From DQG towards DQG+T1+T2, one inequality at a time: HAlO with Al–O at 2.7 Å, (8e, 8o)

The model geometry is linear, with these bond lengths in Å: Al–O 1.60; Al–H 1.57. From there Al–O is set to 2.7 Å, the pieces moving rigidly. H is the Coulomb Hamiltonian of 8 electrons in the 8 natural orbitals of a ¹A₁ CASSCF/cc-pVDZ solution, with 7 inner orbitals (5 a₁, 1 b₁, 1 b₂) kept full. This finite model is defined by its integrals in double precision, and its lower bounds say nothing about the continuum.

Orbitals (C2v labels; main atomic weights):
1 (a₁): σ(Al–H); H 1s 50%, Al 3s 37%
2 (b₁), 3 (b₂): O 2pπ
4 (a₁): σ(Al–O); O 2p 49%, Al 3s 24%
5 (a₁): σ*(Al–O); O 2p 50%, Al 3s 29%
6 (b₁), 7 (b₂): Al 3pπ
8 (a₁): σ*(Al–H); Al 3p 47%, H 1s 38%

The determinant Φ with occupations |22220000⟩ lies at −317.0419 hartree. E is H's lowest singlet eigenvalue, in millihartree (mEh) from there, and −E will be called the correlation energy. Starting from the DQG lower bound, how much does each short violated inequality of type T1 or T2 buy?

Energy bounds are rounded outwards (lower ones down, upper ones up). The gaps and percentages that follow come from the printed numbers.

⟨H⟩ is linear in the one- and two-electron density matrices (the moments), so its minimum under conditions that every state obeys is a lower bound, here certified in interval arithmetic. The minimizing moments are called the optimum. With annihilators a, occupations n = a†a and their total N, ⟨B†B⟩ ≥ 0 for any linear combination B of monomials aa (D), a†a† (Q) or a†a (G). For aaa (T1) or a†aa (T2), the three-electron terms cancel in ⟨B†B + BB†⟩ ≥ 0. The moments are spin-invariant, and obey the sum rules ⟨X(N − 8)⟩ = ⟨XS_z⟩ = 0 for X = 1 or a†a.

Full CI (492 ¹A₁ functions) gives a state Ψ with the leading weights |22220000⟩ 0.698, |22202000⟩ 0.060, |21211100⟩ 0.046, |22111010⟩ 0.046, |21120110⟩ 0.027, |21102110⟩ 0.016 and occupations 1.970, 1.826, 1.826, 1.688, 0.331, 0.168, 0.168, 0.023. Ψ proves E ≤ −219.86 and is numerically exact, so a lower bound's gap to that is its own slack. DQG gives E ≥ −246.1, a gap of 12% of the correlation energy, and DQG+T1+T2 gives E ≥ −225.35 (2.5%, in 1.3 s). Each step below finds a few monomials that expose a violation in the last optimum, imposes the condition on all their combinations (a small block of its matrix), and minimizes again. Progress is given as a share of the way from DQG to DQG+T1+T2. Moments are uncertified, and those of the DQG optimum include the occupations 1.953, 1.796, 1.796, 1.667, 0.397, 0.179, 0.179, 0.033.

Step 1. The optimum violates T1 on orbitals 1 [σ(Al–H)], 5 [σ*(Al–O)] and 8 [σ*(Al–H)]. For B = a₈↑a₅↑a₁↑ (braces are anticommutators), {B†, B} = n₁↑n₅↑n₈↑ + (1−n₁↑)(1−n₅↑)(1−n₈↑) = 1 − n₁↑ − n₅↑ − n₈↑ + n₁↑n₅↑ + n₁↑n₈↑ + n₅↑n₈↑ has the mean 0.002 in Ψ, but −0.006 in that optimum. Then E ≥ −245.8, up by 0.3, and 1.4% of the way.

Step 2. The optimum violates T1 on orbitals 1 [σ(Al–H)], 4 [σ(Al–O)], 5 [σ*(Al–O)] and 8 [σ*(Al–H)]. Take B₁ = a₈↑a₅↑a₄↑ and B₂ = a₈↑a₅↑a₁↑.
rounded mean of | Ψ | after step 1
{B₁†, B₁} = n₄↑n₅↑n₈↑ + (1−n₄↑)(1−n₅↑)(1−n₈↑) = 1 − n₄↑ − n₅↑ − n₈↑ + n₄↑n₅↑ + n₄↑n₈↑ + n₅↑n₈↑ | 0.021 | 0.002
{B₂†, B₂} = n₁↑n₅↑n₈↑ + (1−n₁↑)(1−n₅↑)(1−n₈↑) | 0.002 | 0.000
{B₁†, B₂} = [n₅↑n₈↑ − (1−n₅↑)(1−n₈↑)]a†₄↑a₁↑ = −(1 − n₅↑ − n₈↑)a†₄↑a₁↑ | −0.004 | −0.007
In the last column B₂ has a mean square of about zero, which by Cauchy–Schwarz leaves no room for such a cross term. For B = B₁ + B₂, ⟨B†B + BB†⟩ = 0.002 + 0.000 − 2×0.007 = −0.012, against 0.015 in Ψ. Then E ≥ −245.4, up by 0.4, and 3.4% of the way.

Step 3. The optimum violates T1 on orbitals 2 [O 2pπ], 5 [σ*(Al–O)] and 6 [Al 3pπ]. Take B₁ = a₆↑a₅↓a₅↑ and B₂ = a₆↑a₂↓a₂↑.
rounded mean of | Ψ | after step 2
{B₁†, B₁} = n₅↑n₅↓n₆↑ + (1−n₅↑)(1−n₅↓)(1−n₆↑) = 1 − n₅↑ − n₅↓ − n₆↑ + n₅↑n₅↓ + n₅↑n₆↑ + n₅↓n₆↑ | 0.761 | 0.717
{B₂†, B₂} = n₂↑n₂↓n₆↑ + (1−n₂↑)(1−n₂↓)(1−n₆↑) | 0.008 | 0.000
{B₁†, B₂} = [n₆↑ + (1−n₆↑)]a†₅↑a†₅↓a₂↓a₂↑ = a†₅↑a†₅↓a₂↓a₂↑ | −0.061 | −0.060
In the last column B₂ has a mean square of about zero, which by Cauchy–Schwarz leaves no room for such a cross term. For B = B₁ + 8B₂, ⟨B†B + BB†⟩ = 0.717 + 64×0.000 − 16×0.060 = −0.243, against 0.297 in Ψ. Then E ≥ −245.4, with no visible gain.

Step 4. The optimum violates T1 on orbitals 4 [σ(Al–O)] and 5 [σ*(Al–O)]. For B = a₅↓a₅↑a₄↑, {B†, B} = n₄↑n₅↑n₅↓ + (1−n₄↑)(1−n₅↑)(1−n₅↓) = 1 − n₄↑ − n₅↑ − n₅↓ + n₄↑n₅↑ + n₄↑n₅↓ + n₅↑n₅↓ has the mean 0.016 in Ψ, but −0.004 in that optimum. Then E ≥ −245.3, up by 0.1, and 3.9% of the way.

Step 5. The optimum violates T1 on orbitals 2 [O 2pπ], 4 [σ(Al–O)] and 5 [σ*(Al–O)]. Take B₁ = a₄↑a₂↓a₂↑ and B₂ = a₅↓a₅↑a₄↑.
rounded mean of | Ψ | after step 4
{B₁†, B₁} = n₂↑n₂↓n₄↑ + (1−n₂↑)(1−n₂↓)(1−n₄↑) = 1 − n₂↑ − n₂↓ − n₄↑ + n₂↑n₂↓ + n₂↑n₄↑ + n₂↓n₄↑ | 0.767 | 0.734
{B₂†, B₂} = n₄↑n₅↑n₅↓ + (1−n₄↑)(1−n₅↑)(1−n₅↓) | 0.016 | 0.000
{B₁†, B₂} = [n₄↑ + (1−n₄↑)]a†₂↑a†₂↓a₅↓a₅↑ = a†₂↑a†₂↓a₅↓a₅↑ | −0.061 | −0.062
In the last column B₂ has a mean square of about zero, which by Cauchy–Schwarz leaves no room for such a cross term. For B = B₁ + 8B₂, ⟨B†B + BB†⟩ = 0.734 + 64×0.000 − 16×0.062 = −0.258, against 0.815 in Ψ. Then E ≥ −245.3, with no visible gain.

Step 6. The optimum violates T1 on orbitals 3 [O 2pπ], 4 [σ(Al–O)] and 5 [σ*(Al–O)]. Take B₁ = a₄↑a₃↓a₃↑ and B₂ = a₅↓a₅↑a₄↑.
rounded mean of | Ψ | after step 5
{B₁†, B₁} = n₃↑n₃↓n₄↑ + (1−n₃↑)(1−n₃↓)(1−n₄↑) = 1 − n₃↑ − n₃↓ − n₄↑ + n₃↑n₃↓ + n₃↑n₄↑ + n₃↓n₄↑ | 0.767 | 0.737
{B₂†, B₂} = n₄↑n₅↑n₅↓ + (1−n₄↑)(1−n₅↑)(1−n₅↓) | 0.016 | 0.003
{B₁†, B₂} = [n₄↑ + (1−n₄↑)]a†₃↑a†₃↓a₅↓a₅↑ = a†₃↑a†₃↓a₅↓a₅↑ | −0.061 | −0.074
In the last column the cross term's size exceeds the Cauchy–Schwarz limit √(0.737×0.003) = 0.047. For B = B₁ + 7B₂, ⟨B†B + BB†⟩ = 0.737 + 49×0.003 − 14×0.074 = −0.152, against 0.697 in Ψ. Then E ≥ −245.3, with no visible gain.

Step 7. The optimum violates T1 on orbitals 1 [σ(Al–H)], 6 [Al 3pπ] and 8 [σ*(Al–H)]. For B = a₈↑a₆↓a₁↑, {B†, B} = n₁↑n₆↓n₈↑ + (1−n₁↑)(1−n₆↓)(1−n₈↑) = 1 − n₁↑ − n₆↓ − n₈↑ + n₁↑n₆↓ + n₁↑n₈↑ + n₆↓n₈↑ has the mean 0.005 in Ψ, but −0.003 in that optimum. Then E ≥ −245.2, up by 0.1, and 4.3% of the way.

Step 8. The optimum violates T1 on orbitals 1 [σ(Al–H)], 7 [Al 3pπ] and 8 [σ*(Al–H)]. For B = a₈↑a₇↓a₁↑, {B†, B} = n₁↑n₇↓n₈↑ + (1−n₁↑)(1−n₇↓)(1−n₈↑) = 1 − n₁↑ − n₇↓ − n₈↑ + n₁↑n₇↓ + n₁↑n₈↑ + n₇↓n₈↑ has the mean 0.005 in Ψ, but −0.004 in that optimum. Then E ≥ −245.2, with no visible gain.

Some later steps, taken in the same way:
step | type | the block's lowest eigenvalue | E ≥ | of the way | gap over −E
10 | T1 | −0.0043 | −245.0 | 5.3% | 11%
15 | T1 | −0.0023 | −244.7 | 6.7% | 11%
20 | T1 | −0.0026 | −244.6 | 7.2% | 11%
30 | T1 | −0.0018 | −244.3 | 8.7% | 11%
40 | T1 | −0.0026 | −244.0 | 10% | 11%

At step 10, withdrawing the block of step 1, 2, 3, 4, 5, 6, 7 or 8 would cost under 0.1, 0.5, under 0.1, under 0.1, under 0.1, under 0.1, 0.1 or 0.1 mEh. After step 40, the whole matrices still have an eigenvalue of −0.021 in T1 and −0.037 in T2.